Raising a lower bound with batches of operators: 6 electrons in 6 orbitals of the acetaldehyde enolate with its C1–C2 bond stretched to 3.45 Å

The acetaldehyde enolate (C₂H₃O⁻, SMILES C=C[O-], with its heavy atoms numbered from the left), with its C1–C2 bond stretched from 1.35 to 3.45 Å. It lies in the xy plane. Bond lengths in Å: C2–O 1.26; C2–H6 1.14. We keep 6 electrons in 6 delocalized RHF/cc-pVDZ orbitals, named by their main parts, and freeze the other 18. Filled in the mean field: 1 = σ(C2–H6) + sp(C2), 2 = πz(C2–O), 3 = σ(C2–H6) − sp(C2). Empty: 4 = p(C1), 5 = πz*(C2–O), 6 = σ*(C2–H6).

Let a_p and b_p remove an up and a down electron from orbital p, and E_pq = a_p†a_q + b_p†b_q. Then H = Σ h_pq E_pq + ½ Σ (pq|rs) (E_pq E_rs − δ_qr E_ps) is defined by these rounded integrals, with h_pq = h_qp and (pq|rs) = (qp|rs) = (rs|pq). Any others are set to zero. That can drop small repulsion integrals, apart from their mean field, which we add to h. With that and the rounding, this H is only a model of the active space. Energies are in millihartree.
h11 = −2608, h22 = −2161, h33 = −2033, h44 = −895, h55 = −2085, h66 = −1790, h13 = 1, h14 = 54, h16 = −285, h25 = −180, h34 = −387, h36 = −108, h46 = 1
(11|11) = 647, (11|22) = 334, (11|33) = 434, (11|44) = 203, (11|55) = 457, (11|66) = 592, (22|22) = 593, (22|33) = 322, (22|44) = 173, (22|55) = 497, (22|66) = 362, (33|33) = 461, (33|44) = 266, (33|55) = 419, (33|66) = 427, (44|44) = 540, (44|55) = 203, (44|66) = 197, (55|55) = 557, (55|66) = 463, (66|66) = 605
(12|12) = 13, (13|13) = 71, (14|14) = 12, (15|15) = 50, (16|16) = 118, (25|25) = 139, (34|34) = 68, (35|35) = 30, (36|36) = 58, (56|56) = 24
(11|13) = 45, (11|16) = 51, (11|25) = 91, (11|34) = 101, (11|36) = −28, (11|46) = −29, (22|16) = 55, (22|25) = −110, (22|34) = 64, (22|36) = 42, (22|46) = 17, (33|13) = −46, (33|14) = −27, (33|16) = 46, (33|25) = 73, (33|34) = 84, (33|36) = 41, (44|13) = −28, (44|16) = 15, (44|25) = 20, (44|34) = −89, (44|36) = 13, (44|46) = 15, (55|13) = −28, (55|14) = −26, (55|16) = 97, (55|25) = 21, (55|34) = 95, (55|36) = 46, (66|13) = 51, (66|16) = 37, (66|25) = 74, (66|34) = 101, (66|36) = −12, (66|46) = −20
(12|15) = 24, (12|56) = 13, (13|14) = 27, (13|16) = −37, (13|25) = −13, (13|36) = −32, (13|46) = −12, (14|16) = −22, (14|36) = −13, (15|26) = 12, (15|35) = −24, (15|56) = 27, (16|25) = 28, (16|34) = 15, (16|36) = 49, (16|46) = 14, (23|35) = 15, (25|34) = 23, (35|45) = 12, (36|46) = 21

E₀ is the lowest energy of this finite-basis H for 6 electrons with total spin 0. ⟨H⟩ is linear in the moments γ_pq = ⟨E_pq⟩ and Γ(pq|rs) = ⟨E_pq E_rs⟩ − δ_qr γ_ps, the spin-free one- and two-electron reduced density matrices (RDMs). As H is real, we can take the state to be real, with γ_pq = γ_qp and Γ(pq|rs) = Γ(rs|pq) = Γ(qp|sr). Minimizing ⟨H⟩ over all values of the moments that meet a chosen set of necessary conditions is a semidefinite program, and gives a lower bound (the variational 2-RDM method, or bootstrap).

Our operators are the excitations E_pq, the triplet excitations M_pq = √6 b_p†a_q, the singlet pairs S_pq = b_q a_p + b_p a_q, the triplet pairs T_pq = √6 a_q a_p, the hole pairs S† and T†, and c_p = √2 a_p and c†. The square roots only clear fractions. Averaging a state over all directions of its spin leaves γ and Γ unchanged, so we always do so, for trial states too. Then γ and Γ determine the averages of our operators' products, through ⟨a_p†a_q⟩ = γ_pq/2, ⟨a_p†b_r†b_s a_q⟩ = [2Γ(pq|rs) + Γ(ps|rq)]/6 and ⟨a_p†a_r†a_s a_q⟩ = [Γ(pq|rs) − Γ(ps|rq)]/6, and the same with a and b exchanged.

The N-representability conditions that we impose are:
- Sum rules, two for the number of electrons and one for the total spin: Σ γ_pp = 6, Σ_r Γ(pq|rr) = 5γ_pq and Σ_r Γ(pr|rq) = −γ_pq.
- The square O†O has ⟨O†O⟩ ≥ 0 for every real combination O of the operators in a chosen basis, so that their moment matrix ⟨A†B⟩ is positive semidefinite. It has a block for each type of operator, and the constant 1 counts as type E. Complete blocks give the P (S, T), Q (S†, T†) and G (E, M) conditions.

For a cubic operator O, the three-body terms cancel in the anticommutator {O†, O} = O†O + OO†, which we take as its square. So ⟨{O†, O}⟩ ≥ 0 is one more condition on the same moments (Erdahl). Cubic operators in the basis get blocks of their own, with entries ⟨{A†, B}⟩. The blocks Ec and Ma hold the products E_pq c_r (spin 1/2) and M_pq a_r (spin 3/2), and if complete they give the T2 condition. Sc and Ta hold S_pq c_r (spin 1/2) and T_pq a_r (spin 3/2), and give T1. Not all are independent, as S_pq c_r + S_qr c_p + S_rp c_q = 0.

This H is small enough to diagonalize, so we do that first. To make a trial state, we take the main kets of the exact lowest state, and optimize and round their amplitudes. This trial state, which we don't normalize, gives an upper bound. In its kets, pq creates the singlet pair a_p†b_q† + a_q†b_p†, and pp creates a_p†b_p†.
ψ = 500|11 22 33⟩ − 85|11 33 55⟩ − 48|11 22 44⟩ − 37|11 22 34⟩ − 33|22 33 66⟩ + 26|11 25 33⟩ − 20|11 22 66⟩ − 19|11 22 55⟩ − 18|11 25 34⟩ + 18|13 22 66⟩ − 16|22 33 55⟩ − 14|13 22 55⟩ + 11|11 34 55⟩ + 10|11 44 55⟩ + 8|12 33 56⟩ + 8|22 33 46⟩ − 7|11 25 44⟩ + 7|14 22 36⟩ + 6|33 55 66⟩ + 5|14 22 33⟩ − 4|14 33 55⟩ − 4|16 22 34⟩ + 4|22 44 66⟩ − 3|11 24 35⟩ + 3|11 55 66⟩ − 3|13 55 66⟩ − 3|16 22 44⟩ − 3|22 33 44⟩ + 3|22 34 66⟩ + 3|22 55 66⟩ − 2|13 22 44⟩ − 2|14 22 66⟩ + 2|14 25 33⟩ − 2|16 25 33⟩ + 2|16 33 55⟩ − 2|25 33 66⟩ − |12 44 56⟩ − |13 25 46⟩ − |14 36 55⟩ + |15 24 33⟩ + |15 26 34⟩ + |16 34 55⟩ − |22 36 44⟩ + |22 44 55⟩ + |25 33 46⟩ + |25 34 66⟩ − |33 46 55⟩ − |34 55 66⟩
Its energy is U ≈ −7766.343, and its correlation energy, counted from its first ket, is 55. The orbitals hold 1.98, 1.93, 1.95, 0.04, 0.08 and 0.02 electrons. By the gap we mean U minus the lower bound, and by a gain or loss a rise or fall of the lower bound. We also use E₀ to judge our progress and decide when to stop.

We start with every linear and quadratic operator in the basis. The bound is then −7775.76.

For a large molecule, one solve for each operator is too slow, so here we add batches of up to 8. A candidate is an operator or small group that would give its block a negative eigenvalue at the minimizer, and its square is that of the lowest eigenvector. In each round we shortlist up to 80 candidates, by cheap estimates that use ψ. Choices are made before rounding, and ties or very near ties are broken arbitrarily. Gains, losses and computed bounds follow from the rounded gaps, so a very small gain or loss shows as zero. Moments, matrix entries, weights and other diagnostics are each rounded from unrounded values, so they can disagree in the last digits, or show as zero when small. Numbers are computed in floating point unless they are called proved. Proved bounds are rounded outwards, and the windows between them come from the printed numbers, as do percentages. By the minimizer we mean the optimal moments, taken near their analytic centre if they aren't unique.

If a square averages to −v at the minimizer, forcing it up to zero should raise the bound by about kv²/2, where k is its stiffness. A new operator often gains more than that, since it allows other squares too. One extra solve gives the stiffness of every square: 1/k = gᵀ(∇²Φ)⁻¹g, where g is the gradient of that average with respect to the independent moments, and Φ = −μ Σ log det is the interior-point solver's barrier, summed over the blocks and scalar inequalities, at the central path's point with μ = gap/200.

Candidates can overlap, if they push the minimizer the same way. With C_ij = g_iᵀ(∇²Φ)⁻¹g_j, the overlap of two is C_ij/√(C_ii C_jj), and a batch's joint estimate is the maximum of w·v − wᵀCw/2 over weights w ≥ 0. We fill batches in several ways: by violation per operator, by estimate per operator, by whatever adds most to the joint estimate per operator, and by estimate within each of the two most promising blocks, if that gives a full batch that is new. To offset the factors √6, we divide the violations in blocks Ma and Ta by 1.5 before comparing them. We then solve again for each batch and keep the best. The gains of single candidates and pairs are shown only for comparison, and the pairs are mostly those with the lowest and highest overlaps.

The dual solution is a certificate: it writes ⟨H⟩ as the bound plus nonnegative terms, such as weighted squares. A term's slack is its value in ψ, so the slacks add up to the gap and show where the bound, or ψ, falls short. In a tight certificate, an operator's square can therefore have a large weight only if the operator nearly annihilates ψ. A certificate's split into squares isn't unique, so squares that we quote in different places can come from different splits.

Round 1. The gap is 9.42.
Terms with most slack, taking at most one from each block: the square of M12 − 0.92 M32 − 0.89 M15 − 0.59 M45 + … with weight 12 has 1.2; the square of E25 − 0.9 E22 − 0.84 E44 + 2.64 + … with weight 84 has 1.0; the square of S66 + 0.46 S55 + 0.43 S44 − 0.22 S46 + … with weight 68 has 0.5.
The candidates in any of the batches:
add | lowest eigenvector of the enlarged matrix | eigenvalue −v | eigenvector's square in ψ | k | kv²/2 | gain
M13a5, M23a4, M53a4 | 0.9 M53a4 − 0.3 M23a4 − 0.2 M13a5 | −0.017 | 0.016 | 1100 | 0.16 | 0.19
M21a6 | M21a6 | −0.0012 | 0.014 | 930 | <0.01 | 0.00
M23a5, M24a5, M53a5, M54a5 | 0.9 M54a5 − 0.4 M53a5 + 0.3 M23a5 − 0.05 M24a5 | −0.024 | 0.0049 | 1700 | 0.49 | 0.49
S13c5, S22c5, S33c5, S34c5 | 0.7 S22c5 + 0.4 S13c5 − 0.4 S34c5 − 0.3 S33c5 | −0.031 | 0.015 | 630 | 0.30 | 0.35
S15c6 | S15c6 | −0.015 | 0.0040 | 2200 | 0.25 | 0.26
S16c5 | S16c5 | −0.0077 | 0.0079 | 2500 | 0.07 | 0.09
T12a5 | T12a5 | −0.00078 | 0.013 | 1100 | <0.01 | 0.00
T14a5, T15a6 | T15a6 + 0.3 T14a5 | −0.017 | 0.0020 | 1600 | 0.23 | 0.30
T15a6 | T15a6 | −0.011 | 0.0040 | 1400 | 0.08 | 0.10
T23a4 | T23a4 | −0.011 | 0.0040 | 1400 | 0.08 | 0.10
Some pairs of them:
one | other | overlap | gain from both
M13a5, M23a4, M53a4 | S16c5 | 0.56 | 0.19
S15c6 | T12a5 | −0.17 | 0.26
T14a5, T15a6 | T23a4 | 0.81 | 0.31
T15a6 | T23a4 | 1.00 | 0.10
The batches:
filled by | candidates | sum of estimates | joint estimate | gain
most violated | S15c6; S16c5; S13c5, S22c5, S33c5, S34c5; T15a6; T23a4 | 0.78 | 0.58 | 0.63
highest estimates | S15c6; M23a5, M24a5, M53a5, M54a5; T14a5, T15a6; T23a4 | 1.05 | 0.89 | 0.86
best joint estimate | S15c6; M23a5, M24a5, M53a5, M54a5; T14a5, T15a6; T12a5 | 0.97 | 0.89 | 0.85
block Ma only | M23a5, M24a5, M53a5, M54a5; M13a5, M23a4, M53a4; M21a6 | 0.65 | 0.68 | 0.68
We keep M23a5, M24a5, M53a5, M54a5, S15c6, T14a5, T15a6 and T23a4. To see why M54a5 and M24a5 go together, note that (M54a5)†|11 25 33⟩ = (M24a5)†|11 22 33⟩. These kets have amplitudes 26 and 500 in ψ, so they cancel in the adjoint of M54a5 − 0.052 M24a5. Its square averages to 0.013 in ψ, against 0.030 for M54a5 alone. The new certificate has M24a5 in the square of M54a5 + 0.29 M23a5 − 0.27 M53a5 − 0.07 M24a5, with weight 30, and its cross terms with M24a5 supply 12 of the coefficient 42 of Γ(25|55) in ⟨H⟩.

Round 2. The gap is 8.56.
The candidates in any of the batches:
add | eigenvector | −v | in ψ | k | kv²/2 | gain
M12a4, M21a4, M23a4, M32a4 | 0.9 M23a4 − 0.4 M21a4 − 0.3 M12a4 + 0.2 M32a4 | −0.016 | 0.011 | 850 | 0.11 | 0.16
M22a4 | 0.6 M22a4 − 0.5 M53a5 + 0.4 M23a5 + 0.3 M54a5 + … | −0.0081 | 0.0082 | 1900 | 0.06 | 0.11
M33a4 | 0.7 M53a5 + 0.5 M33a4 − 0.4 M54a5 − 0.4 M23a5 + … | −0.0059 | 0.011 | 2000 | 0.03 | 0.10
M52a3 | 0.9 M54a5 + 0.4 M23a5 + 0.2 M53a5 + 0.07 M52a3 + … | −0.0051 | 0.012 | 2100 | 0.03 | 0.10
M52a4 | 0.8 M53a5 + 0.4 M52a4 − 0.4 M23a5 − 0.2 M54a5 + … | −0.013 | 0.012 | 1500 | 0.13 | 0.22
M62a5 | 0.8 M53a5 + 0.5 M62a5 − 0.2 M23a5 + 0.2 M54a5 + … | −0.0067 | 0.012 | 1100 | 0.02 | 0.05
S11c2 | S15c6 + 0.019 S11c2 | −0.0028 | 0.0049 | 4700 | 0.02 | 0.04
S11c5, S13c5, S22c5 | 0.9 S22c5 + 0.4 S13c5 − 0.2 S15c6 − 0.2 S11c5 | −0.023 | 0.015 | 590 | 0.16 | 0.27
S13c5, S22c5, S33c5, S34c5 | 0.7 S22c5 − 0.5 S34c5 + 0.4 S13c5 − 0.3 S33c5 + … | −0.028 | 0.016 | 540 | 0.21 | 0.28
S26c5, S55c1, S56c2 | 0.7 S56c2 − 0.6 S26c5 + 0.2 S55c1 | −0.0087 | 0.0056 | 970 | 0.04 | 0.05
T24a5, T25a6 | 0.7 T24a5 − 0.7 T25a6 | −0.0057 | 0.0012 | 1700 | 0.03 | 0.04
T24a6, T34a5 | 0.7 T34a5 − 0.5 T14a5 − 0.4 T15a6 + 0.2 T23a4 + … | −0.0090 | 0.0053 | 1700 | 0.07 | 0.12
Some pairs of them:
one | other | overlap | gain from both
M12a4, M21a4, M23a4, M32a4 | S11c5, S13c5, S22c5 | 0.66 | 0.32
M22a4 | M52a4 | 0.68 | 0.23
M52a3 | S11c5, S13c5, S22c5 | 0.07 | 0.34
M52a4 | T24a6, T34a5 | −0.24 | 0.44
The batches:
filled by | candidates | sum of estimates | joint estimate | gain
most violated | M52a4; S11c5, S13c5, S22c5; M22a4; M62a5; M33a4; M52a3 | 0.43 | 0.29 | 0.64
highest estimates | M52a4; M22a4; S13c5, S22c5, S33c5, S34c5; M33a4; M52a3 | 0.46 | 0.35 | 0.55
best joint estimate | M52a4; T24a6, T34a5; S11c5, S13c5, S22c5; T24a5, T25a6 | 0.39 | 0.51 | 0.82
block Ma only | M52a4; M22a4; M33a4; M52a3; M12a4, M21a4, M23a4, M32a4 | 0.36 | 0.29 | 0.59
block Sc only | S13c5, S22c5, S33c5, S34c5; S11c2; S26c5, S55c1, S56c2 | 0.27 | 0.28 | 0.37
We keep M52a4, S11c5, S13c5, S22c5, T24a5, T24a6, T25a6 and T34a5. Note that (M52a4)†|11 33 55⟩ = (M24a5)†|11 22 33⟩. These kets have amplitudes −85 and 500 in ψ, so they cancel in the adjoint of M52a4 + 0.17 M24a5. Its square averages to 0.085 in ψ, against 0.26 for M52a4 alone. The new certificate has M52a4 in the square of M53a5 − 0.77 M54a5 − 0.61 M23a5 + 0.55 M52a4 + 0.14 M24a5, with weight 18, and its cross terms with M52a4 supply 15 of the coefficient 40 of Γ(25|44) in ⟨H⟩.

Round 3. The gap is 7.74.
Slack in each block or other part of the certificate, leaving out any that rounds to zero: E 3.1, M 1.7, S 1.1, S† 0.7, Ma 0.5, Sc 0.3, Ta 0.3.
The candidates in any of the batches:
add | eigenvector | −v | in ψ | k | kv²/2 | gain
M12a5, M21a5, M51a2 | 0.7 M12a5 − 0.5 M21a5 − 0.5 M53a5 − 0.3 M52a4 + … | −0.020 | 0.010 | 2000 | 0.40 | 0.56
M22a3 | 0.7 M22a3 − 0.4 M54a5 − 0.4 M23a5 + 0.3 M52a4 + … | −0.0060 | 0.0086 | 1700 | 0.03 | 0.08
M32a5 | 0.6 M32a5 + 0.6 M53a5 + 0.4 M52a4 − 0.2 M23a5 + … | −0.0094 | 0.0066 | 1400 | 0.06 | 0.13
M42a5 | 0.5 M42a5 − 0.5 M54a5 + 0.5 M52a4 − 0.3 M23a5 + … | −0.0065 | 0.013 | 1800 | 0.04 | 0.12
M52a3 | 0.8 M53a5 + 0.5 M52a4 + 0.5 M54a5 + 0.08 M52a3 + … | −0.0074 | 0.0060 | 1500 | 0.04 | 0.10
M63a6 | 0.6 M63a6 + 0.6 M53a5 + 0.3 M52a4 − 0.3 M23a5 + … | −0.0034 | 0.0057 | 4500 | 0.03 | 0.06
S12c6 | 0.7 S15c6 + 0.6 S12c6 − 0.4 S22c5 + 0.2 S11c5 + … | −0.0044 | 0.0093 | 5200 | 0.05 | 0.10
S16c5 | 0.7 S16c5 − 0.6 S22c5 − 0.3 S13c5 + 0.1 S11c5 + … | −0.0052 | 0.011 | 1600 | 0.02 | 0.04
S23c6 | 0.9 S15c6 − 0.3 S23c6 − 0.3 S22c5 − 0.2 S13c5 + … | −0.0035 | 0.0063 | 3700 | 0.02 | 0.04
S26c3 | 0.7 S15c6 − 0.6 S22c5 − 0.3 S13c5 + 0.2 S26c3 + … | −0.0019 | 0.0094 | 7500 | 0.01 | 0.03
S33c5, S34c5 | 0.7 S22c5 − 0.4 S34c5 + 0.4 S13c5 − 0.3 S33c5 + … | −0.019 | 0.011 | 600 | 0.11 | 0.22
S56c1 | 0.7 S22c5 + 0.6 S56c1 + 0.3 S13c5 − 0.2 S11c5 + … | −0.0050 | 0.011 | 2400 | 0.03 | 0.04
S66c2 | 0.9 S15c6 − 0.5 S22c5 − 0.2 S13c5 − 0.08 S66c2 + … | −0.0022 | 0.0075 | 10000 | 0.02 | 0.05
T12a5 | 0.8 T24a5 − 0.6 T12a5 − 0.3 T25a6 | −0.0071 | 0.0052 | 2100 | 0.05 | 0.10
T12a6 | 0.7 T23a4 + 0.6 T12a6 + 0.3 T15a6 − 0.2 T24a6 + … | −0.0058 | 0.0075 | 4500 | 0.08 | 0.13
T13a5 | 0.7 T15a6 − 0.5 T23a4 + 0.5 T34a5 + 0.2 T13a5 + … | −0.0053 | 0.0071 | 5400 | 0.08 | 0.13
T23a6 | 0.9 T23a4 + 0.3 T23a6 − 0.2 T14a5 − 0.2 T24a6 + … | −0.0038 | 0.0048 | 8800 | 0.06 | 0.11
T35a6 | 0.9 T15a6 − 0.3 T23a4 + 0.3 T14a5 + 0.1 T35a6 + … | −0.0012 | 0.0019 | 16000 | 0.01 | 0.03
Some pairs of them:
one | other | overlap | gain from both
M63a6 | S56c1 | −0.19 | 0.12
S16c5 | S56c1 | 0.92 | 0.04
S26c3 | S66c2 | 0.50 | 0.10
T12a6 | T13a5 | 0.90 | 0.14
The batches:
filled by | candidates | sum of estimates | joint estimate | gain
most violated | S33c5, S34c5; M32a5; S16c5; S56c1; M52a3; T12a5; S12c6 | 0.36 | 0.27 | 0.56
highest estimates | M12a5, M21a5, M51a2; T12a6; T13a5; T23a6; M32a5; T12a5 | 0.73 | 0.55 | 0.94
best joint estimate | M12a5, M21a5, M51a2; S12c6; T12a5; M22a3; T12a6; T35a6 | 0.62 | 0.67 | 1.07
block Ma only | M12a5, M21a5, M51a2; M32a5; M52a3; M42a5; M22a3; M63a6 | 0.60 | 0.51 | 1.21
block Sc only | S33c5, S34c5; S12c6; S56c1; S66c2; S23c6; S16c5; S26c3 | 0.26 | 0.21 | 0.79
We keep M12a5, M21a5, M22a3, M32a5, M42a5, M51a2, M52a3 and M63a6. Note that M21a5|11 33 55⟩ = −M51a2|11 22 33⟩. These kets have amplitudes −85 and 500 in ψ, so they cancel in M21a5 − 0.17 M51a2. Its square averages to 0.040 in ψ, against 0.21 for M21a5 alone. The new certificate has M51a2 in the square of M12a5 − 0.62 M32a5 − 0.6 M53a5 − 0.59 M21a5 + 0.18 M51a2 + …, with weight 22, and its cross terms with M51a2 supply 24 of the coefficient 50 of Γ(15|15) in ⟨H⟩.

Round 4. The gap is 6.53.
Terms with most slack: the square of E56 + 0.5 E21 − 0.32 E12 − 0.28 E24 + … with weight 44 has 0.8; the square of M12a5 − 0.8 M53a5 − 0.69 M21a5 − 0.6 M32a5 + … with weight 18 has 0.39.
The candidates in any of the batches:
add | eigenvector | −v | in ψ | k | kv²/2 | gain
M11a6 | 0.7 M32a5 + 0.5 M11a6 − 0.3 M21a5 − 0.2 M42a5 + … | −0.0043 | 0.0060 | 5000 | 0.05 | 0.10
M12a6, M22a5, M32a3, M52a5 | 0.8 M22a5 + 0.5 M52a5 − 0.3 M32a3 − 0.2 M12a6 | −0.014 | 0.0066 | 1900 | 0.19 | 0.28
M13a4 | 0.6 M13a4 + 0.5 M12a5 + 0.4 M53a5 − 0.4 M54a5 + … | −0.010 | 0.0092 | 1800 | 0.09 | 0.19
M22a6 | 0.5 M22a3 + 0.4 M22a6 + 0.4 M63a6 + 0.4 M21a5 + … | −0.0085 | 0.0087 | 950 | 0.03 | 0.10
M31a3 | 0.6 M53a5 + 0.5 M21a5 + 0.3 M52a4 − 0.2 M31a3 + … | −0.0042 | 0.010 | 7200 | 0.06 | 0.17
M62a5 | 0.5 M54a5 + 0.5 M62a5 + 0.4 M53a5 + 0.3 M32a5 + … | −0.010 | 0.010 | 840 | 0.04 | 0.10
S14c5 | 0.8 S22c5 + 0.4 S13c5 + 0.4 S14c5 − 0.2 S11c5 + … | −0.0056 | 0.018 | 2000 | 0.03 | 0.07
S15c2, S35c2, S56c2 | 0.7 S15c2 − 0.5 S35c2 + 0.5 S56c2 | −0.012 | 0.0072 | 1700 | 0.12 | 0.16
S16c2 | 0.7 S22c5 + 0.6 S16c2 + 0.3 S13c5 − 0.2 S11c5 + … | −0.0047 | 0.013 | 3100 | 0.03 | 0.09
S16c5 | 0.7 S22c5 − 0.6 S16c5 + 0.3 S13c5 − 0.2 S11c5 + … | −0.0070 | 0.011 | 1800 | 0.04 | 0.12
S45c1 | 0.7 S22c5 − 0.5 S15c6 + 0.3 S13c5 − 0.2 S45c1 + … | −0.0029 | 0.011 | 9800 | 0.04 | 0.08
S56c1, S66c2 | 0.8 S56c1 + 0.4 S22c5 − 0.3 S15c6 + 0.2 S13c5 + … | −0.016 | 0.0084 | 2900 | 0.37 | 0.38
T12a6 | 0.7 T12a6 + 0.6 T23a4 − 0.3 T14a5 + 0.2 T34a5 + … | −0.0072 | 0.0083 | 4900 | 0.13 | 0.22
T13a5 | 0.8 T15a6 + 0.5 T34a5 − 0.3 T23a4 + 0.2 T13a5 + … | −0.0059 | 0.0083 | 6100 | 0.11 | 0.19
T23a6 | 0.8 T23a4 + 0.3 T23a6 − 0.3 T14a5 + 0.2 T34a5 + … | −0.0045 | 0.0050 | 7800 | 0.08 | 0.15
T34a6 | 0.6 T24a5 − 0.6 T34a6 − 0.5 T25a6 | −0.0079 | 0.0022 | 1900 | 0.06 | 0.11
Some pairs of them:
one | other | overlap | gain from both
M13a4 | T12a6 | −0.01 | 0.38
M22a6 | S15c2, S35c2, S56c2 | −0.20 | 0.31
S14c5 | S45c1 | 0.75 | 0.09
T12a6 | T13a5 | 0.80 | 0.25
The batches:
filled by | candidates | sum of estimates | joint estimate | gain
most violated | S56c1, S66c2; S16c5; M62a5; M13a4; M22a6; S14c5; T34a6 | 0.66 | 0.51 | 0.80
highest estimates | S56c1, S66c2; T12a6; T13a5; M13a4; T23a6; M31a3; T34a6 | 0.90 | 0.63 | 0.91
best joint estimate | S56c1, S66c2; T12a6; S45c1; M12a6, M22a5, M32a3, M52a5 | 0.73 | 0.77 | 1.06
block Sc only | S56c1, S66c2; S16c5; S45c1; S15c2, S35c2, S56c2; S16c2 | 0.60 | 0.44 | 0.64
block Ma only | M13a4; M31a3; M12a6, M22a5, M32a3, M52a5; M11a6; M62a5 | 0.43 | 0.37 | 0.81
We keep M12a6, M22a5, M32a3, M52a5, S45c1, S56c1, S66c2 and T12a6.

Round 5. The gap is 5.47.
The candidates in any of the batches:
add | eigenvector | −v | in ψ | k | kv²/2 | gain
M11a5 | 0.7 M22a5 − 0.5 M11a5 + 0.4 M52a5 − 0.2 M12a6 + … | −0.0041 | 0.010 | 5200 | 0.04 | 0.09
M11a6 | 0.6 M32a5 + 0.5 M11a6 − 0.3 M12a5 − 0.3 M22a3 + … | −0.0025 | 0.0071 | 7300 | 0.02 | 0.04
M22a6 | 0.5 M22a6 + 0.5 M22a3 + 0.4 M63a6 + 0.4 M21a5 + … | −0.012 | 0.011 | 740 | 0.05 | 0.09
M25a6, M52a6, M62a5 | 0.6 M52a6 + 0.5 M62a5 − 0.4 M63a6 + 0.4 M53a5 + … | −0.019 | 0.015 | 1000 | 0.18 | 0.26
M31a3 | 0.6 M53a5 + 0.4 M22a3 + 0.4 M52a4 − 0.2 M31a3 + … | −0.0027 | 0.0079 | 10000 | 0.04 | 0.11
M63a4 | 0.5 M22a3 + 0.5 M52a4 + 0.4 M53a5 − 0.4 M63a4 + … | −0.0048 | 0.0064 | 3700 | 0.04 | 0.11
M65a6 | 0.7 M22a5 − 0.6 M65a6 + 0.3 M52a5 − 0.2 M32a3 + … | −0.0033 | 0.0047 | 7500 | 0.04 | 0.06
S12c6 | 0.7 S12c6 − 0.5 S56c1 + 0.4 S15c6 + 0.2 S11c5 + … | −0.0041 | 0.011 | 4400 | 0.04 | 0.07
S16c2 | 0.6 S22c5 + 0.6 S16c2 − 0.4 S15c6 + 0.3 S13c5 + … | −0.0033 | 0.011 | 4400 | 0.02 | 0.04
S33c5, S34c5 | 0.8 S22c5 − 0.4 S34c5 + 0.4 S13c5 − 0.3 S33c5 + … | −0.0086 | 0.0062 | 1100 | 0.04 | 0.12
T12a3 | 0.8 T15a6 + 0.4 T14a5 + 0.4 T12a6 − 0.024 T12a3 + … | −0.0029 | 0.0049 | 7600 | 0.03 | 0.04
T12a4 | 0.7 T23a4 + 0.5 T12a6 + 0.4 T34a5 + 0.2 T12a4 + … | −0.0032 | 0.0047 | 9400 | 0.05 | 0.10
T12a5 | 0.8 T24a5 − 0.5 T12a5 − 0.2 T25a6 | −0.0068 | 0.0042 | 2300 | 0.05 | 0.09
T13a5 | 0.7 T15a6 + 0.6 T14a5 − 0.3 T23a4 + 0.1 T13a5 + … | −0.0021 | 0.0079 | 6300 | 0.01 | 0.02
T13a6, T34a6 | 0.6 T13a6 + 0.6 T34a6 − 0.5 T24a5 + 0.3 T25a6 | −0.010 | 0.0029 | 1500 | 0.08 | 0.09
T14a6 | 0.9 T24a5 + 0.4 T14a6 − 0.3 T25a6 | −0.0029 | 0.00079 | 7800 | 0.03 | 0.06
T35a6 | 0.7 T15a6 − 0.4 T12a6 − 0.3 T23a4 + 0.2 T35a6 + … | −0.0042 | 0.0069 | 5500 | 0.05 | 0.07
Some pairs of them:
one | other | overlap | gain from both
M11a6 | T13a5 | 0.09 | 0.06
M11a6 | T13a6, T34a6 | −0.16 | 0.17
T12a4 | T35a6 | 0.71 | 0.14
T12a5 | T13a6, T34a6 | 0.64 | 0.13
The batches:
filled by | candidates | sum of estimates | joint estimate | gain
most violated | M22a6; T12a5; S33c5, S34c5; M25a6, M52a6, M62a5; S12c6 | 0.36 | 0.30 | 0.64
highest estimates | M25a6, M52a6, M62a5; M22a6; T12a5; T35a6; T12a4; M11a5 | 0.42 | 0.29 | 0.53
best joint estimate | M25a6, M52a6, M62a5; T12a4; S16c2; M11a6; T12a5; M65a6 | 0.36 | 0.37 | 0.59
block Ma only | M25a6, M52a6, M62a5; M22a6; M11a5; M63a4; M65a6; M31a3 | 0.39 | 0.29 | 0.62
block Ta only | T12a5; T35a6; T12a4; T13a6, T34a6; T14a6; T12a3; T13a5 | 0.30 | 0.16 | 0.33
We keep M22a6, M25a6, M52a6, M62a5, S12c6, S33c5, S34c5 and T12a5. Note that (M52a6)†|11 33 55⟩ = −(M25a6)†|11 22 33⟩. These kets have amplitudes −85 and 500 in ψ, so they cancel in the adjoint of M52a6 − 0.17 M25a6. Its square averages to 0.053 in ψ, against 0.22 for M52a6 alone.

Round 6. The gap is 4.83.
Terms with most slack: the square of E22 + 0.96 E55 − 0.87 E13 − 3.41 + … with weight 86 has 0.6; the square of M44 + 0.87 M33 + 0.83 M22 + 0.64 M11 + … with weight 50 has 0.42.
The candidates in any of the batches:
add | eigenvector | −v | in ψ | k | kv²/2 | gain
M13a4, M31a4, M64a6 | 0.5 M54a5 − 0.5 M13a4 + 0.4 M64a6 + 0.3 M22a6 + … | −0.011 | 0.0068 | 2100 | 0.13 | 0.19
M22a4 | 0.6 M22a4 + 0.4 M23a5 + 0.4 M22a6 + 0.3 M54a5 + … | −0.0051 | 0.0085 | 1400 | 0.02 | 0.02
M31a3 | 0.5 M53a5 + 0.5 M22a3 + 0.4 M21a5 − 0.2 M31a3 + … | −0.0032 | 0.0072 | 11000 | 0.06 | 0.12
M31a6 | 0.5 M32a5 − 0.5 M22a6 + 0.5 M31a6 − 0.4 M21a5 + … | −0.0061 | 0.0089 | 3300 | 0.06 | 0.08
M61a6 | 0.8 M61a6 + 0.5 M63a6 − 0.3 M52a6 + 0.2 M53a5 + … | −0.0067 | 0.0055 | 6500 | 0.15 | 0.23
M63a4 | 0.6 M22a3 + 0.5 M53a5 + 0.4 M52a4 − 0.4 M63a4 + … | −0.0038 | 0.0049 | 3800 | 0.03 | 0.07
M64a6 | 0.5 M64a6 + 0.4 M54a5 + 0.4 M22a6 + 0.3 M21a5 + … | −0.0044 | 0.0091 | 1800 | 0.02 | 0.02
M65a6 | 0.7 M22a5 − 0.6 M65a6 + 0.3 M52a5 − 0.2 M32a3 + … | −0.0031 | 0.0049 | 9100 | 0.04 | 0.07
S11c2 | 0.9 S56c1 − 0.3 S22c5 − 0.2 S12c6 − 0.02 S11c2 + … | −0.0018 | 0.0061 | 8300 | 0.01 | 0.04
S11c6, S13c6 | 0.8 S13c6 + 0.6 S11c6 | −0.0058 | 0.0022 | 5000 | 0.08 | 0.08
S12c3 | 0.6 S15c6 − 0.6 S22c5 − 0.3 S13c5 − 0.022 S12c3 + … | −0.0015 | 0.0051 | 20000 | 0.02 | 0.04
S23c6 | 0.8 S12c6 + 0.4 S23c6 + 0.3 S22c5 + 0.2 S13c5 + … | −0.0062 | 0.0056 | 2800 | 0.05 | 0.06
S55c2 | 0.8 S56c1 + 0.4 S22c5 + 0.3 S55c2 − 0.2 S34c5 + … | −0.0028 | 0.0066 | 9000 | 0.04 | 0.08
S56c3 | 0.9 S56c1 + 0.2 S22c5 + 0.2 S56c3 + 0.2 S66c2 + … | −0.0022 | 0.0055 | 14000 | 0.03 | 0.08
S66c5 | 0.7 S12c6 + 0.5 S22c5 − 0.2 S34c5 − 0.03 S66c5 + … | −0.0059 | 0.011 | 4100 | 0.07 | 0.08
T12a4 | 0.8 T23a4 + 0.5 T12a6 + 0.3 T15a6 + 0.2 T12a4 + … | −0.0032 | 0.0028 | 11000 | 0.06 | 0.11
T14a6 | 0.7 T24a5 + 0.5 T14a6 − 0.4 T12a5 − 0.3 T25a6 | −0.0047 | 0.0028 | 2000 | 0.02 | 0.05
T35a6 | 0.8 T15a6 + 0.3 T14a5 − 0.3 T12a6 + 0.2 T35a6 + … | −0.0046 | 0.0056 | 5900 | 0.06 | 0.08
Some pairs of them:
one | other | overlap | gain from both
M13a4, M31a4, M64a6 | S56c3 | 0.05 | 0.27
M22a4 | M64a6 | 0.66 | 0.05
M65a6 | S11c2 | −0.17 | 0.12
T12a4 | T35a6 | 0.75 | 0.14
The batches:
filled by | candidates | sum of estimates | joint estimate | gain
most violated | S23c6; S66c5; M61a6; M31a6; M22a4; T14a6; T35a6; M64a6 | 0.45 | 0.30 | 0.63
highest estimates | M61a6; S66c5; T35a6; M31a6; M31a3; T12a4; S23c6; M65a6 | 0.55 | 0.36 | 0.68
best joint estimate | M61a6; T12a4; M31a3; S66c5; M65a6; M13a4, M31a4, M64a6 | 0.51 | 0.45 | 0.76
block Ma only | M61a6; M31a6; M31a3; M13a4, M31a4, M64a6; M65a6; M63a4 | 0.47 | 0.35 | 0.86
block Sc only | S66c5; S23c6; S11c6, S13c6; S55c2; S56c3; S12c3; S11c2 | 0.30 | 0.21 | 0.52
We keep M13a4, M31a3, M31a4, M31a6, M61a6, M63a4, M64a6 and M65a6. Since M31a4 takes an electron from the nearly empty p(C1), and its adjoint puts an electron into the nearly full σ(C2–H6) + sp(C2), both nearly annihilate ψ, and its square averages to only 0.092 there.

Round 7. The gap is 3.97.
The candidates in any of the batches:
add | eigenvector | −v | in ψ | k | kv²/2 | gain
M11a6 | 0.7 M11a6 − 0.5 M31a6 + 0.3 M31a4 − 0.2 M12a5 + … | −0.011 | 0.0059 | 2700 | 0.16 | 0.26
M14a6 | 0.8 M61a6 + 0.3 M53a5 + 0.3 M52a4 + 0.024 M14a6 + … | −0.0020 | 0.0042 | 17000 | 0.03 | 0.10
M22a4 | 0.6 M22a4 − 0.5 M22a3 + 0.4 M23a5 + 0.2 M54a5 + … | −0.0047 | 0.0039 | 1900 | 0.02 | 0.05
M33a4 | 0.6 M12a5 + 0.4 M33a4 + 0.4 M22a3 − 0.4 M54a5 + … | −0.0036 | 0.0042 | 6500 | 0.04 | 0.09
M33a6 | 0.5 M31a6 + 0.5 M33a6 + 0.4 M63a4 + 0.3 M61a6 + … | −0.0060 | 0.0062 | 3000 | 0.05 | 0.09
M41a3 | 0.6 M31a4 + 0.6 M13a4 − 0.3 M54a5 − 0.07 M41a3 + … | −0.0078 | 0.0064 | 1200 | 0.04 | 0.05
M43a6 | 0.6 M61a6 + 0.3 M43a6 + 0.3 M63a4 + 0.3 M13a4 + … | −0.0045 | 0.0082 | 3100 | 0.03 | 0.05
M61a3 | 0.8 M31a6 + 0.3 M32a5 + 0.3 M63a6 − 0.05 M61a3 + … | −0.0065 | 0.0065 | 3900 | 0.08 | 0.15
M61a4 | 0.6 M63a6 + 0.4 M31a6 − 0.4 M61a6 + 0.2 M61a4 + … | −0.0055 | 0.0069 | 5100 | 0.08 | 0.13
S11c6, S13c6 | 0.8 S13c6 + 0.6 S11c6 | −0.0034 | 0.0025 | 4400 | 0.03 | 0.03
S12c3 | 0.6 S22c5 − 0.5 S15c6 + 0.3 S13c5 + 0.019 S12c3 + … | −0.0012 | 0.0047 | 42000 | 0.03 | 0.06
S23c1 | 0.9 S56c1 − 0.3 S45c1 − 0.2 S15c6 − 0.03 S23c1 + … | −0.0023 | 0.0052 | 8100 | 0.02 | 0.07
S34c2, S44c2, S55c2 | 0.6 S56c1 + 0.4 S22c5 − 0.4 S34c2 + 0.4 S55c2 + … | −0.0058 | 0.0053 | 3900 | 0.07 | 0.15
S34c2, S55c2 | 0.7 S56c1 + 0.4 S22c5 + 0.4 S55c2 − 0.2 S34c2 + … | −0.0040 | 0.0045 | 6400 | 0.05 | 0.10
S56c3 | 0.9 S56c1 + 0.2 S22c5 + 0.1 S66c2 + 0.1 S56c3 + … | −0.00090 | 0.0033 | 24000 | 0.01 | 0.03
S66c5 | 0.7 S12c6 + 0.5 S22c5 − 0.3 S56c1 − 0.03 S66c5 + … | −0.0029 | 0.0091 | 4300 | 0.02 | 0.03
T12a4 | 0.9 T23a4 + 0.5 T12a6 + 0.2 T15a6 + 0.2 T12a4 + … | −0.0022 | 0.0016 | 12000 | 0.03 | 0.04
T35a6 | 0.8 T15a6 + 0.3 T14a5 − 0.3 T12a6 + 0.2 T35a6 + … | −0.0032 | 0.0048 | 6600 | 0.03 | 0.05
Some pairs of them:
one | other | overlap | gain from both
M22a4 | M33a4 | 0.68 | 0.14
M22a4 | M33a6 | 0.06 | 0.12
M61a3 | S11c6, S13c6 | −0.34 | 0.22
T12a4 | T35a6 | 0.63 | 0.07
The batches:
filled by | candidates | sum of estimates | joint estimate | gain
most violated | M11a6; M41a3; M61a3; M33a6; M61a4; M22a4; M43a6; S66c5 | 0.48 | 0.26 | 0.92
highest estimates | M11a6; M61a3; M61a4; M33a6; M33a4; M41a3; M14a6; T35a6 | 0.51 | 0.30 | 0.87
best joint estimate | M11a6; M61a4; M33a4; T12a4; S34c2, S44c2, S55c2; M41a3 | 0.42 | 0.37 | 0.73
block Ma only | M11a6; M61a3; M61a4; M33a6; M33a4; M41a3; M14a6; M43a6 | 0.51 | 0.28 | 1.06
block Sc only | S12c3; S34c2, S55c2; S23c1; S66c5; S11c6, S13c6; S56c3 | 0.16 | 0.12 | 0.35
We keep M11a6, M14a6, M33a4, M33a6, M41a3, M43a6, M61a3 and M61a4.

Round 8. The gap is 2.906.
Slack by part: E 0.92, M 0.07, S 0.31, S† 0.38, T 0.02, T† 0.02, Ma 0.81, Sc 0.20, Ta 0.18.
Terms with most slack: the square of E22 + 0.92 E55 + 0.81 E44 − 3.34 + … with weight 81 has 0.5; the square of M12a5 − 0.88 M11a6 − 0.88 M22a3 − 0.65 M53a5 + … with weight 13 has 0.22; the square of S22c5 + 0.95 S56c1 − 0.62 S15c6 + 0.47 S13c5 + … with weight 15 has 0.20.
The candidates in any of the batches:
add | eigenvector | −v | in ψ | k | kv²/2 | gain
M11a3 | 0.6 M11a3 + 0.4 M63a6 + 0.3 M12a5 + 0.3 M22a3 + … | −0.0023 | 0.0024 | 11000 | 0.029 | 0.053
M13a6 | 0.5 M64a6 + 0.4 M63a4 − 0.3 M53a5 + 0.2 M13a6 + … | −0.0014 | 0.0016 | 21000 | 0.021 | 0.043
M21a2 | 0.5 M61a6 + 0.4 M21a2 + 0.4 M21a5 − 0.3 M54a5 + … | −0.0022 | 0.0036 | 13000 | 0.031 | 0.106
M41a4 | 0.6 M11a6 − 0.4 M21a5 + 0.4 M32a5 + 0.3 M41a4 + … | −0.0021 | 0.0043 | 9000 | 0.020 | 0.053
M41a6 | 0.8 M41a6 + 0.3 M43a6 + 0.3 M61a4 + 0.2 M63a6 + … | −0.0050 | 0.0034 | 4900 | 0.061 | 0.095
M43a4 | 0.4 M63a6 + 0.4 M43a4 + 0.4 M53a5 + 0.4 M12a5 + … | −0.0013 | 0.0018 | 25000 | 0.021 | 0.053
M44a6 | 0.7 M61a6 + 0.3 M44a6 + 0.2 M43a6 + 0.2 M33a6 + … | −0.0021 | 0.0020 | 13000 | 0.029 | 0.064
M55a6 | 0.7 M61a6 − 0.3 M55a6 − 0.3 M31a6 + 0.2 M63a6 + … | −0.0023 | 0.0024 | 11000 | 0.029 | 0.064
S11c6, S13c6, S16c3 | 0.6 S11c6 + 0.6 S13c6 − 0.5 S16c3 | −0.0073 | 0.0024 | 4600 | 0.12 | 0.136
S12c3 | 0.6 S22c5 − 0.6 S15c6 + 0.3 S13c5 + 0.014 S12c3 + … | −0.00060 | 0.0044 | 57000 | 0.010 | 0.021
S14c5 | 0.7 S22c5 + 0.4 S56c1 + 0.4 S13c5 + 0.3 S14c5 + … | −0.0014 | 0.0059 | 9300 | 0.009 | 0.026
S15c4 | 0.6 S22c5 + 0.4 S56c1 + 0.3 S13c5 − 0.3 S15c4 + … | −0.0013 | 0.0054 | 11000 | 0.009 | 0.026
S36c2 | 0.6 S22c5 − 0.5 S15c6 + 0.3 S13c5 − 0.1 S36c2 + … | −0.00055 | 0.0048 | 30000 | 0.005 | 0.014
S55c2 | 0.8 S56c1 + 0.4 S22c5 − 0.2 S34c5 + 0.2 S55c2 + … | −0.0012 | 0.0042 | 27000 | 0.019 | 0.031
T12a4 | 0.7 T23a4 + 0.5 T12a6 + 0.5 T15a6 + 0.1 T12a4 + … | −0.0015 | 0.0021 | 17000 | 0.019 | 0.032
Some pairs of them:
one | other | overlap | gain from both
M41a4 | S11c6, S13c6, S16c3 | −0.08 | 0.196
M44a6 | M55a6 | 0.96 | 0.064
S11c6, S13c6, S16c3 | T12a4 | −0.13 | 0.177
S14c5 | S15c4 | 1.00 | 0.026
The batches:
filled by | candidates | sum of estimates | joint estimate | gain
most violated | M41a6; S11c6, S13c6, S16c3; M11a3; M55a6; M21a2; S14c5 | 0.279 | 0.23 | 0.446
highest estimates | M41a6; S11c6, S13c6, S16c3; M21a2; M11a3; M55a6; M44a6 | 0.299 | 0.21 | 0.403
best joint estimate | M41a6; M11a3; S11c6, S13c6, S16c3; T12a4; M55a6; M21a2 | 0.289 | 0.24 | 0.428
block Sc only | S11c6, S13c6, S16c3; S55c2; S12c3; S15c4; S14c5; S36c2 | 0.172 | 0.16 | 0.255
block Ma only | M41a6; M21a2; M11a3; M55a6; M44a6; M13a6; M43a4; M41a4 | 0.241 | 0.14 | 0.389
We keep M11a3, M21a2, M41a6, M55a6, S11c6, S13c6, S14c5 and S16c3.

With 64 operators added, the bound is −7768.803 and the gap is 2.460. We stop here to keep the program small.

To judge what completing one block would gain, we can add up kv²/2 over the negative eigenvectors that it would have at the last minimizer:
block | lowest eigenvalue | Σ kv²/2 | gain
Ec | −0.019 | 4.1 | 2.111
Ma | −0.012 | 0.87 | 0.887
Sc | −0.019 | 1.2 | 1.085
Ta | −0.0026 | 0.071 | 0.064
Completing every cubic block would leave a gap of 0.347.

The sum-of-squares certificate for the conditions that we chose, rounded to rational numbers and verified in exact arithmetic, proves E₀ ≥ −7768.803. These are some of its main squares:
weight | operator | slack
69 | M61a6 + 0.39 M22a3 + 0.32 M21a2 − 0.26 M54a5 + … | 0.20
39 | M11a6 + 0.55 M32a5 − 0.4 M12a5 + 0.31 M33a4 + … | 0.15
24 | M12a5 + 0.53 M33a4 − 0.39 M31a4 − 0.38 M63a6 + … | 0.11
19 | S22c5 + 0.6 S56c1 + 0.49 S13c5 − 0.39 S34c5 + … | 0.20
14 | M11a3 + 0.84 M63a6 + 0.64 M22a3 + 0.48 M61a4 + … | 0.07
6.6 | M22a3 + 0.76 M52a4 + 0.75 M53a5 − 0.66 M63a4 + … | 0.09
Since S22c5 takes an electron from the nearly empty πz*(C2–O), and its adjoint puts an electron into the nearly full πz(C2–O), both nearly annihilate ψ, and its square averages to only 0.030 there.

With the trial state, we have proved −7768.803 ≤ E₀ ≤ −7766.342, a window of 2.461, or 4.5% of ψ's correlation energy. Our earlier diagonalization gave E₀ ≈ −7766.565, so the lower bound is off by 2.238 and the upper by 0.223.